A two-dimensional donor with Rashba coupling, in a Zeeman field

In effective atomic units, H = ½p² + 0.25(σ_xp_y − σ_yp_x) − σ_z − 1/r, with Pauli matrices σ. Enclose E, the lowest level with J_z = L_z + σ_z/2 = 1/2, in the 2D continuum.

Bounds, including intermediate ones, are rounded outwards (lower ones down, upper ones up), and each ε up to which W ≥ 0 is proved is rounded down. Gaps and percentages come from the printed numbers.

Without the attraction, H₀ has the lowest band ½p² − √((0.25p_y)² + (0.25p_x)² + 1²). At its minimum the spin lies along the field, and the energy is E₀ = −1.

Absorbing the coupling into a matrix gauge field costs at most (0.0625 + 0.0625)/2, so the diamagnetic inequality gives E ≥ −2 − 0.0625 − 1 = −3.0625. Giving 0.47p² to the attraction puts its lowest level in this sector, n = 1/2, at −2/0.94. Then the band of H₀ − 0.47p² starts at −0.25²/0.12 − 0.06·1²/0.125 ≥ −1.001. Together, E ≥ −3.129. From above, the trial function e^(−λr) with n, m, spin = 1/2, 0, ↑ has ⟨H⟩ = 0.5λ² − 2λ − 1, and λ = 2 gives E ≤ −3.

To prove E ≥ ε, show that H − ε has no negative eigenvalue. For a share t of the kinetic energy, write H − ε = [t(p² + λ²)/2 − 1/r] + W. The bracket is diagonal in the Sturmians, which are Coulomb functions with the common exponent λ and ⟨1/r⟩ = 1. Its entries are tλn − 1, with n = radial nodes + |m| + ½, so only the first few are negative. If W ≥ 0, then W ≥ WP(PWP)⁻¹PW for any projector P (Aronszajn), and with P on a few Sturmians that leaves a finite matrix. For one function φ, with w = ⟨s, Wφ⟩ on each Sturmian s, the determinant changes sign, so that one negative eigenvalue is lifted, if ⟨φ, Wφ⟩ + Σw²/(tλn − 1) < 0. Sturmians left out of a table have w = 0.

Take t = 0.96, λ = 2 and ε = −3.051. Then the band of H₀ − 0.48p² starts at −0.25²/0.08 − 0.04·1²/0.125 = −1.10125. That is at least ε + tλ²/2 = −1.131, so W ≥ 0. For the single Sturmian φ with n, m, spin = 1/2, 0, ↑,
  Wφ = [0.04/r + 1.051 + 0.25(σ_xp_y − σ_yp_x) − σ_z]φ.
The table has each operator's element between s and φ at λ = 1. By scaling, w is their sum with the weights 1.051/2 = 0.5255, 0.25 and −1/2 = −0.5, plus 0.04 for s = φ.
s (n, m, spin) | overlap | σ_xp_y − σ_yp_x | σ_z | w | tλn − 1 | w²/(tλn − 1)
1/2, 0, ↑ | 1/2 | 0 | 1/2 | 0.052750 | −0.04 | −0.069564
3/2, 0, ↑ | −1/2 | 0 | −1/2 | −0.012750 | 1.88 | 8.65e-5
3/2, 1, ↓ | 0 | √2/2 | 0 | 0.17678 | 1.88 | 0.016623
The last column and ⟨φ, Wφ⟩ = 0.052750 add up to −1.0e-4 < 0. That lifts the bracket's only negative entry, so E ≥ −3.051.

A mixture φ = Σ c·s does better, at t = 0.65, λ = 2.5 and ε = −3.04. Then the band of H₀ − 0.325p² starts at −1. That covers ε + tλ²/2 = −1.00875. With ⟨X⟩ for ⟨s, Xφ⟩ at λ = 2.5,
  w = ⟨s, Wφ⟩ = 0.875·n·c − 0.085⟨1⟩ + 0.25⟨σ_xp_y − σ_yp_x⟩ − ⟨σ_z⟩.
s (n, m, spin) | c | ⟨1⟩ | ⟨σ_xp_y − σ_yp_x⟩ | ⟨σ_z⟩ | w | tλn − 1 | w²/(tλn − 1)
1/2, 0, ↑ | 20 | 4.400 | −0.7071 | 4.400 | 3.799 | −0.1875 | −76.97
3/2, 0, ↑ | −2 | −5.200 | 0 | −5.200 | 3.017 | 1.4375 | 6.332
3/2, 1, ↓ | −1 | −0.6000 | 14.14 | 0.6000 | 1.674 | 1.4375 | 1.949
5/2, 0, ↑ | 0 | 0.8000 | 0.7071 | 0.8000 | −0.6912 | 3.0625 | 0.16
5/2, 1, ↓ | 0 | 0.34641 | −2.4495 | −0.34641 | −0.2954 | 3.0625 | 0.028
Here Σ cw = 68.27 and the last column sums to −68.50. Their total is negative, so E ≥ −3.04.

Now P takes all Sturmians with n ≤ N. The upper bound is Rayleigh–Ritz's in the same shells, with its own λ, and both are checked in interval arithmetic.
N | functions | λ | t | lower | upper | gap/binding | seconds, given λ
1/2 | 1 | 2.1 | 0.927 | −3.0446 | −3.000 | 0.022 | 0.01
3/2 | 3 | 2.3 | 0.77 | −3.037094 | −3.03695 | 7.1e-5 | 0.009
5/2 | 5 | 2.3 | 0.77 | −3.03705338 | −3.0370500 | 1.7e-6 | 0.009
9/2 | 9 | 2.3 | 0.77 | −3.03705255162 | −3.03705255142 | 9.8e-11 | 0.009
The binding energy obeys 2.03705255142 ≤ E₀ − E ≤ 2.03705255162, and relative gaps use its lower end. The earlier lower bounds fall short of the best upper one by 1.2% (diamagnetic inequality), 4.5% (shared kinetic energy), 0.68% (one-function projection) and 0.14% (mixture).

Perturbation theory from −2 adds −1 at first order, and −0.0625 (|m| = 1) at second order. Its total, −3.0625, is below the best lower bound by 1.2% of the binding energy.

At N = 3/2 and λ = 2.3, a small t leaves more Sturmians with tλn < 1, and a large t makes W ≥ 0 fail sooner:
t | 1/(tλ) | W ≥ 0 is proved up to ε = | lower
0.08 | 5.43 | −1.212 | none found
0.2 | 2.17 | −1.529 | −3.0403
0.4 | 1.09 | −2.058 | −3.03733
0.77 | 0.565 | −3.037 | −3.037094
0.88 | 0.494 | −3.328 | −3.328

The best Ritz function's moments (uncertified), with the first trial's in brackets, are ⟨1/r⟩ ≈ 4.03 (4.00), ⟨r⟩ ≈ 0.495 (0.500), ⟨σ_xp_y − σ_yp_x⟩ ≈ −0.297 (0) and ⟨σ_z⟩ ≈ 0.986 (1.00). The weights of abs(m) = 0 and 1 are 0.9929 and 0.0071.

Other levels, bounded the same way:
sector | level | lower | upper | level − E ≥ | ≤
J_z = −1/2 | 1 | −1.3414 | −1.3413 | 1.6956 | 1.6958
J_z = 3/2 | 1 | −1.2346 | −1.2345 | 1.8024 | 1.8026
J_z = −3/2 | 1 | −1.0858 | −1.0857 | 1.9512 | 1.9514

Varying the Zeeman field:
Zeeman field | E₀ | binding at least | at most
0 | −0.03125 | 2.0305 | 2.0306
0.5 | −0.5 | 2.0460 | 2.0461
1 | −1 | 2.0370 | 2.0371
2 | −2 | 2.0270 | 2.0271
4 | −4 | 2.0179 | 2.0180
So the binding energy isn't monotonic in it.